Bounds on the magnetization curve of the spin-1 Heisenberg antiferromagnet on a modulated simple cubic lattice, J = (1, 1/4, 2/3)

Spins 1 sit on an infinite simple cubic lattice with a periodic pattern of couplings. Its 3D cell has two sites (A1, A2), and A1(1,0,0) is A1 shifted by (1,0,0) cells. Each cell's six bonds form three symmetry classes:
class 1, J₁ = 1: A1–A1(1,0,0), A2–A2(0,1,0) (making chains)
class 2, J₂ = 1/4: A1–A1(0,1,0), A2–A2(1,0,0) (making chains)
class 3, J₃ = 2/3: A1–A2, A1–A2(0,0,1) (making chains)
H = Σ J Sᵢ·Sⱼ − h Σ Sᶻᵢ counts each bond once, with ħ = 1. Bound the ground-state energy per site e at every h ≥ 0, and the field h* at which all spins become polarized.

Decimal bounds and ranges are rounded outwards (lower ends down, upper ends up). Gaps and the trial energy's size come from the rounded bounds.

Let c₁, c₂, c₃ be the mean of ⟨S·S⟩ over each class, and m that of ⟨Sᶻ⟩. Then e = c₁ + (1/4)c₂ + (2/3)c₃ − hm. A piece with total spin T has Tᶻ ≤ T, so any rising line under its levels, plotted against T, is an operator inequality in Tᶻ. Averaged over the piece's symmetry copies, it holds for these means in any state. S₁, S₂, … are a piece's spins as listed, and a sum of spins shares its letter with its quantum number.

The bond A1–A1(1,0,0) has levels −2, −1, 1 at T = 0, 1, 2, so c₁ ≥ max[−2, 2m − 2, 4m − 3].
The bond A1–A1(0,1,0) likewise gives c₂ ≥ max[−2, 2m − 2, 4m − 3].
The bond A1–A2 likewise gives c₃ ≥ max[−2, 2m − 2, 4m − 3].
(a) On the four-arm star {A1, A2, A1(1,0,0), A1(−1,0,0), A2(0,0,1)}, K = S₂+S₃+S₄+S₅ and T = S₁+K give S₁·K = (1/2)T(T+1) − (1/2)K(K+1) − 1. Its lowest level for each T is −2, −3, −4, −5, −1, 4 at T = 0, 1, 2, 3, 4, 5, and Tᶻ averages to 5m. So
  2c₁ + 2c₃ ≥ max[−5, 20m − 17, 25m − 21].
(b) On the square {A1, A2(1,0,0), A2, A1(1,0,0)} (opposite corners first), K = S₁+S₂, L = S₃+S₄ and T = K+L give K·L = (1/2)T(T+1) − (1/2)L(L+1) − (1/2)K(K+1). Its lowest level for each T is −6, −5, −3, 0, 4 at T = 0, 1, 2, 3, 4, and Tᶻ averages to 4m. So
  c₁ + c₂ + 2c₃ ≥ max[−6, 4m − 6, 8m − 7, 12m − 9, 16m − 12].
(c) The four-arm star {A1, A1(1,0,0), A1(−1,0,0), A1(0,1,0), A1(0,−1,0)} has the levels of (a), and Tᶻ averages to 5m. So
  2c₁ + 2c₂ ≥ max[−5, 20m − 17, 25m − 21].

Minimizing e under these, with c₁ ≤ 1, c₂ ≤ 1, c₃ ≤ 1 and |m| ≤ 1, gives a broken line:
h | optimal c₁, c₂, c₃ | optimal m | e ≥
0 to 1/6 | −2, −1/2, −1/2 | 0 | −59/24
1/6 to 19/6 | −17/12, −13/12, −13/12 | 7/24 | −347/144 − (7/24)h
19/6 to 23/6 | −5/4, −1/4, −5/4 | 3/8 | −103/48 − (3/8)h
23/6 to 20/3 | −1, 0, −1 | 1/2 | −5/3 − (1/2)h
20/3 to 23/3 | 0, 0, 0 | 3/4 | −(3/4)h
above 23/3 | 1, 1, 1 | 1 | 23/12 − h
As e is concave in h, and its slope is at least −1, only the corners need proof, each by a positive combination of the inequalities. For example:
  h = 0: e = (1/12)c₁ + (2/3)(c₁ + c₃) + (1/4)(c₁ + c₂) ≥ −1/6 − 5/3 − 5/8 = −59/24
  h = 23/6: e = (3/4)(c₁ − 2m) + (1/6)(c₃ − 2m) + (1/4)(c₁ + c₂ + 2c₃ − 8m) ≥ −3/2 − 1/3 − 7/4 = −43/12
  h = 23/3: e = (c₁ − 4m) + (1/4)(c₂ − 4m) + (2/3)(c₃ − 4m) ≥ −3 − 3/4 − 2 = −23/4

Trial states give upper bounds. In the cone state the spins have azimuth 0° at A1, 180° at A2, advancing by 180°, 180° and 0° per cell along the axes, and one polar angle θ. So e ≤ −(23/12) sin²θ + (23/12) cos²θ − h cos θ, which is least at cos θ = (3/23)h, up to 1.
State 1 has all spins up: c₁ = 1, c₂ = 1, c₃ = 1 and m = 1, so e ≤ 23/12 − h.

The pieces are added one at a time below. Gaps are relative to 1.916, the size of the trial energy at h = 0. The last column is what the inequalities allow once e is at most the trial energy, before that is rounded.
h | e ≥ from bonds | with (a) | with (b) | with (c) | e ≤ | gap | m over its saturated value
0 | −3.834 | −2.834 | −2.834 | −2.459 | −1.916 (cone) | 28% | ≤ 0.44
2 | −3.834 | −3.146 | −3.042 | −2.994 | −2.177 (cone) | 43% | ≤ 0.61
4 | −3.917 | −3.917 | −3.667 | −3.667 | −2.960 (cone) | 37% | 0.13 to 0.77
6 | −4.917 | −4.917 | −4.667 | −4.667 | −4.264 (cone) | 21% | 0.32 to 0.90

Above h = 23/3 the lower bound equals the polarized state's energy, so h* ≤ 23/3 < 7.667. The cone is lower than that state up to h = 23/3. So h* = 23/3 exactly.